Quantum bond vibrations in an acyclic C₁₂H₁₄ skeleton

In a Su–Schrieffer–Heeger model without Coulomb terms, 12 π electrons in all, each of spin ½, move on 12 carbon atoms, bonded along 1–2–3–4–5–6–7–8–9, 3–11–12, 7–10. The one-electron matrix h has −t on each of the 11 bonds, and each t is the coordinate of its own untruncated oscillator, with the potential (t − 1)²/κ and the quantum ω. In units of an unstrained bond's hopping, κ = 0.5 and ω = 0.1. Enclose the ground energy E, counted from the free oscillators' zero-point energy.

Bounds are rounded outwards (lower ones down, upper ones up), and both terms of a bond's energy are rounded so as to lower it. The tables' gaps come from the printed numbers.

At t = 1, det(x + h) = (x − 1)(x + 1)(x¹⁰ − 10x⁸ + 33x⁶ − 40x⁴ + 15x² − 1). The occupied Hückel levels are −2.082, −1.886, −1.233, −1.000, −0.712, −0.290, which before rounding give −14.404. A Lewis structure that doubles 1–2, 3–4, 5–6, 7–10, 8–9, 11–12, at t = 1.5, gives E ≤ −6·2.5 = −15.

At any geometry the electrons' energy is at least −tr|X|, with X = h − μ, and tr|X| ≤ tr(A + XA⁻¹X)/2 for every matrix A > 0. That is quadratic in the t's, so H lies above a set of softened harmonic oscillators. For μ = 0 and a diagonal A, each atom adds −A/2. A bond gains −ct², with c the mean of 1/A on its two atoms, and its ground energy is −c/(1 − κc) + (ω/2)(√(1 − κc) − 1).
A = 1.9, as in McClelland's bound, gives E ≥ −12·0.95 − 11(0.7143 + 0.0071) = −19.3354. Better, take A = 1.4 on the four atoms with one bond, 1.9 on the six atoms with two bonds and 2.3 on the two atoms with three bonds:
three bonds of type 1–2: c = 165/266, 1 − κc = 367/532, energy −0.8992 − 0.0085
one bond of type 1–3: c = 185/322, 1 − κc = 459/644, energy −0.8062 − 0.0078
two bonds of type 2–2: c = 10/19, 1 − κc = 14/19, energy −0.7143 − 0.0071
five bonds of type 2–3: c = 210/437, 1 − κc = 332/437, energy −0.6326 − 0.0065
So E ≥ −(4·1.4 + 6·1.9 + 2·2.3)/2 − 3·0.9077 − 1·0.814 − 2·0.7214 − 5·0.6391 = −18.9754.

From above, relaxing the bonds to t = 1 + κp, with p the bond order, moves the levels to −2.69, −2.43, −1.68, −1.46, −1.06, −0.50, at an elastic cost of 2.649. From the unrounded levels, that determinant gives E ≤ −17.008, and mixing in states with one phonon and one electron–hole pair gives E ≤ −17.031 (20 ms). The unrounded levels' HOMO–LUMO gap goes from 0.581 to 1.004. The tables give upper minus lower bound relative to the upper bound's gain over Hückel, here 2.627. The choice A = |X|, with μ at the Fermi level, makes the inequality exact at one geometry. At the relaxed one its diagonal is 1.33, 1.80, 1.96, 1.64, 1.74, 1.62, 2.09, 1.78, 1.37, 1.20, 1.80, 1.33. The first two rows are worked above, and each later bound is a separate certificate with a full matrix A.
A | E ≥ | gap
a number | −19.3354 | 88%
by number of bonds | −18.9754 | 74%
|X| with every t ≈ 1.33 | −17.398 | 14%
|X| at the relaxed geometry | −17.134 | 3.9%
optimized (20 ms) | −17.133 | 3.9%

At the relaxed geometry the comparison potential touches the true one and is convex, so for classical nuclei that geometry is the global minimum (to 10⁻⁶ in energy). The optimized A leaves frequencies of 0.65, 0.68, 0.71, 0.71, 0.76, 0.77, 0.82, 0.85, 0.85, 0.87, 0.88 times ω. Against the determinant it loses 0.125, 1.2% of that in the potential's minimum and 98.8% in zero-point energy, while the phonon admixture gains 0.023. Uncertified:
bonds | Hückel p | relaxed t | mean t in the lower bound
1–2, 11–12 | 0.88 | 1.46 | 1.45
2–3, 3–11 | 0.44 | 1.19 | 1.20
3–4 | 0.68 | 1.38 | 1.36
4–5 | 0.55 | 1.24 | 1.25
5–6 | 0.75 | 1.40 | 1.39
6–7 | 0.46 | 1.20 | 1.20
7–8 | 0.40 | 1.17 | 1.17
7–10 | 0.79 | 1.42 | 1.41
8–9 | 0.91 | 1.47 | 1.46

one change | range of relaxed t | E ≥, relaxed A | E ≥, optimized A | E ≤ | gap
ω = 0.03 | as above | −17.047 | −17.047 | −17.015 | 1.2%
ω = 0.3 | as above | −17.384 | −17.371 | −17.072 | 11%
ω = 0.5 | as above | −17.634 | −17.600 | −17.107 | 18%
ω = 1 | as above | −18.259 | −18.141 | −17.177 | 35%
κ = 0.1 | 1.04 to 1.09 | −14.949 | −14.949 | −14.923 | 5.0%
κ = 0.2 | 1.08 to 1.18 | −15.494 | −15.493 | −15.446 | 4.5%
κ = 0.3 | 1.11 to 1.28 | −16.040 | −16.039 | −15.971 | 4.3%
κ = 1.2 | 1.35 to 2.15 | −21.016 | −21.013 | −20.833 | 2.8%
κ = 1.5 | 1.40 to 2.44 | −22.705 | −22.703 | −22.501 | 2.5%